Testing twelve moments of two boson modes

The a are boson annihilation operators. Does any state have these means?
  (a) ⟨a₂²⟩ = 0, ⟨a₁a₂³⟩ = −0.4, ⟨a₁³a₂⟩ = 0.3, ⟨a₁†a₁⟩ = 0.15, ⟨a₂†a₂⟩ = 0.2, ⟨a₂†a₂³⟩ = 0, ⟨a₁†²a₁²⟩ = 0.4, ⟨a₂†²a₁²⟩ = −0.6, ⟨a₂†²a₂²⟩ = 0, ⟨a₂†a₁a₂²⟩ = 0.2, ⟨a₂†a₁²a₂⟩ = −0.4, ⟨a₁†a₂†a₁a₂⟩ = 0.25
  (b) ⟨a₂²⟩ = 0.6, ⟨a₁a₂³⟩ = 0.5, ⟨a₁³a₂⟩ = 0.3, ⟨a₁†a₁⟩ = 0.55, ⟨a₂†a₂⟩ = 0.45, ⟨a₂†a₂³⟩ = 0.1, ⟨a₁†²a₁²⟩ = 0.6, ⟨a₂†²a₁²⟩ = −0.7, ⟨a₂†²a₂²⟩ = 0.1, ⟨a₂†a₁a₂²⟩ = 0, ⟨a₂†a₁²a₂⟩ = 0.1, ⟨a₁†a₂†a₁a₂⟩ = 0.3
  (c) ⟨a₂²⟩ = 0.2, ⟨a₁a₂³⟩ = −0.1, ⟨a₁³a₂⟩ = 0.2, ⟨a₁†a₁⟩ = 1.05, ⟨a₂†a₂⟩ = 0.45, ⟨a₂†a₂³⟩ = 0.3, ⟨a₁†²a₁²⟩ = 0.4, ⟨a₂†²a₁²⟩ = 0, ⟨a₂†²a₂²⟩ = 0.4, ⟨a₂†a₁a₂²⟩ = 0.2, ⟨a₂†a₁²a₂⟩ = 0, ⟨a₁†a₂†a₁a₂⟩ = 0.05
  (d) ⟨a₂²⟩ = −1, ⟨a₁a₂³⟩ = 0.2, ⟨a₁³a₂⟩ = 0.1, ⟨a₁†a₁⟩ = 0.4, ⟨a₂†a₂⟩ = 1, ⟨a₂†a₂³⟩ = −0.4, ⟨a₁†²a₁²⟩ = 0.3, ⟨a₂†²a₁²⟩ = −0.6, ⟨a₂†²a₂²⟩ = 0.1, ⟨a₂†a₁a₂²⟩ = 0, ⟨a₂†a₁²a₂⟩ = −0.5, ⟨a₁†a₂†a₁a₂⟩ = 0.3

(a) For A = x₁·a₁†² + x₂·a₁a₂ + x₃·a₂†² + x₄·a₂†a₂ with real x, every state has ⟨A†A⟩ = xᵀMx ≥ 0. Here Mᵢⱼ is the real part of ⟨Oᵢ†Oⱼ⟩, for the operators O in A. The given means are real, so the adjoint of each operator has the same mean:
  M₁₁ = 2 + 4⟨a₁†a₁⟩ + ⟨a₁†²a₁²⟩; M₁₂ = ⟨a₁³a₂⟩; M₁₃ = ⟨a₂†²a₁²⟩; M₁₄ = ⟨a₂†a₁²a₂⟩
  M₂₂ = ⟨a₁†a₂†a₁a₂⟩; M₂₃ = ⟨a₁a₂³⟩; M₂₄ = ⟨a₂†a₁a₂²⟩
  M₃₃ = 2 + 4⟨a₂†a₂⟩ + ⟨a₂†²a₂²⟩; M₃₄ = 2⟨a₂²⟩ + ⟨a₂†a₂³⟩
  M₄₄ = ⟨a₂†a₂⟩ + ⟨a₂†²a₂²⟩
With the given numbers, M = [[3, 0.3, −0.6, −0.4], [0.3, 0.25, −0.4, 0.2], [−0.6, −0.4, 2.8, 0], [−0.4, 0.2, 0, 0.2]]. No principal 2 × 2 minor is negative. Completing squares,
  20xᵀMx = 4(−2x₁ + x₂ + x₄)² + (14x₁ + x₂ − 8x₃)² − 2(−25x₁ + 2x₃)² + 1098x₁².

The squared forms are independent, so a negative coefficient makes xᵀMx negative for some x, and no state has these means. For example, A = −3a₁a₂ + a₁†² + 3a₂†a₂ demands 2 + 4⟨a₁†a₁⟩ + 9⟨a₂†a₂⟩ − 18⟨a₂†a₁a₂²⟩ + 6⟨a₂†a₁²a₂⟩ − 6⟨a₁³a₂⟩ + 9⟨a₁†a₂†a₁a₂⟩ + ⟨a₁†²a₁²⟩ + 9⟨a₂†²a₂²⟩ ≥ 0, but 2 + 4·0.15 + 9·0.2 − 18·0.2 + 6·(−0.4) − 6·0.3 + 9·0.25 + 0.4 = −0.75.

(b) With the given numbers, M = [[4.8, 0.3, −0.7, 0.1], [0.3, 0.3, 0.5, 0], [−0.7, 0.5, 3.9, 1.3], [0.1, 0, 1.3, 0.55]]. Completing squares,
  20xᵀMx = (2/3)(3x₁ + 3x₂ + 5x₃)² + (1/11)(2x₁ + 26x₃ + 11x₄)² + (2/5423)(493x₁ − 158x₃)² − (13796/1479)x₃².

No state has these means: A = −3a₁a₂ + a₁†² − 4a₂†a₂ + 2a₂†² demands 10 + 4⟨a₁†a₁⟩ − 32⟨a₂²⟩ + 32⟨a₂†a₂⟩ − 12⟨a₁a₂³⟩ + 24⟨a₂†a₁a₂²⟩ − 8⟨a₂†a₁²a₂⟩ + 4⟨a₂†²a₁²⟩ − 6⟨a₁³a₂⟩ + 9⟨a₁†a₂†a₁a₂⟩ + ⟨a₁†²a₁²⟩ − 16⟨a₂†a₂³⟩ + 20⟨a₂†²a₂²⟩ ≥ 0, but 10 + 4·0.55 − 32·0.6 + 32·0.45 − 12·0.5 − 8·0.1 + 4·(−0.7) − 6·0.3 + 9·0.3 + 0.6 − 16·0.1 + 20·0.1 = −0.3.

(c) With the given numbers, M = [[6.6, 0.2, 0, 0], [0.2, 0.05, −0.1, 0.2], [0, −0.1, 4.2, 0.7], [0, 0.2, 0.7, 0.85]]. Completing squares,
  20xᵀMx = (4/33)(33x₁ + x₂)² + (1/17)(4x₂ + 14x₃ + 17x₄)² + (1/5236)(−45x₂ + 616x₃)² − (415/924)x₂².

No state has these means: A = 9a₁a₂ − 3a₂†a₂ + a₂†² demands 2 − 12⟨a₂²⟩ + 13⟨a₂†a₂⟩ + 18⟨a₁a₂³⟩ − 54⟨a₂†a₁a₂²⟩ + 81⟨a₁†a₂†a₁a₂⟩ − 6⟨a₂†a₂³⟩ + 10⟨a₂†²a₂²⟩ ≥ 0, but 2 − 12·0.2 + 13·0.45 + 18·(−0.1) − 54·0.2 + 81·0.05 − 6·0.3 + 10·0.4 = −0.9.

(d) With the given numbers, M = [[3.9, 0.1, −0.6, −0.5], [0.1, 0.3, 0.2, 0], [−0.6, 0.2, 6.1, −2.4], [−0.5, 0, −2.4, 1.1]]. Completing squares,
  10xᵀMx = (1/3)(x₁ + 3x₂ + 2x₃)² + (1/11)(−5x₁ − 24x₃ + 11x₄)² + (1/7953)(−580x₁ + 241x₃)² − (1423/241)x₁².

No state has these means: A = −2a₁a₂ + a₁†² + 5a₂†a₂ + 2a₂†² demands 10 + 4⟨a₁†a₁⟩ + 40⟨a₂²⟩ + 41⟨a₂†a₂⟩ − 8⟨a₁a₂³⟩ − 20⟨a₂†a₁a₂²⟩ + 10⟨a₂†a₁²a₂⟩ + 4⟨a₂†²a₁²⟩ − 4⟨a₁³a₂⟩ + 4⟨a₁†a₂†a₁a₂⟩ + ⟨a₁†²a₁²⟩ + 20⟨a₂†a₂³⟩ + 29⟨a₂†²a₂²⟩ ≥ 0, but 10 + 4·0.4 + 40·(−1) + 41 − 8·0.2 + 10·(−0.5) + 4·(−0.6) − 4·0.1 + 4·0.3 + 0.3 + 20·(−0.4) + 29·0.1 = −0.4.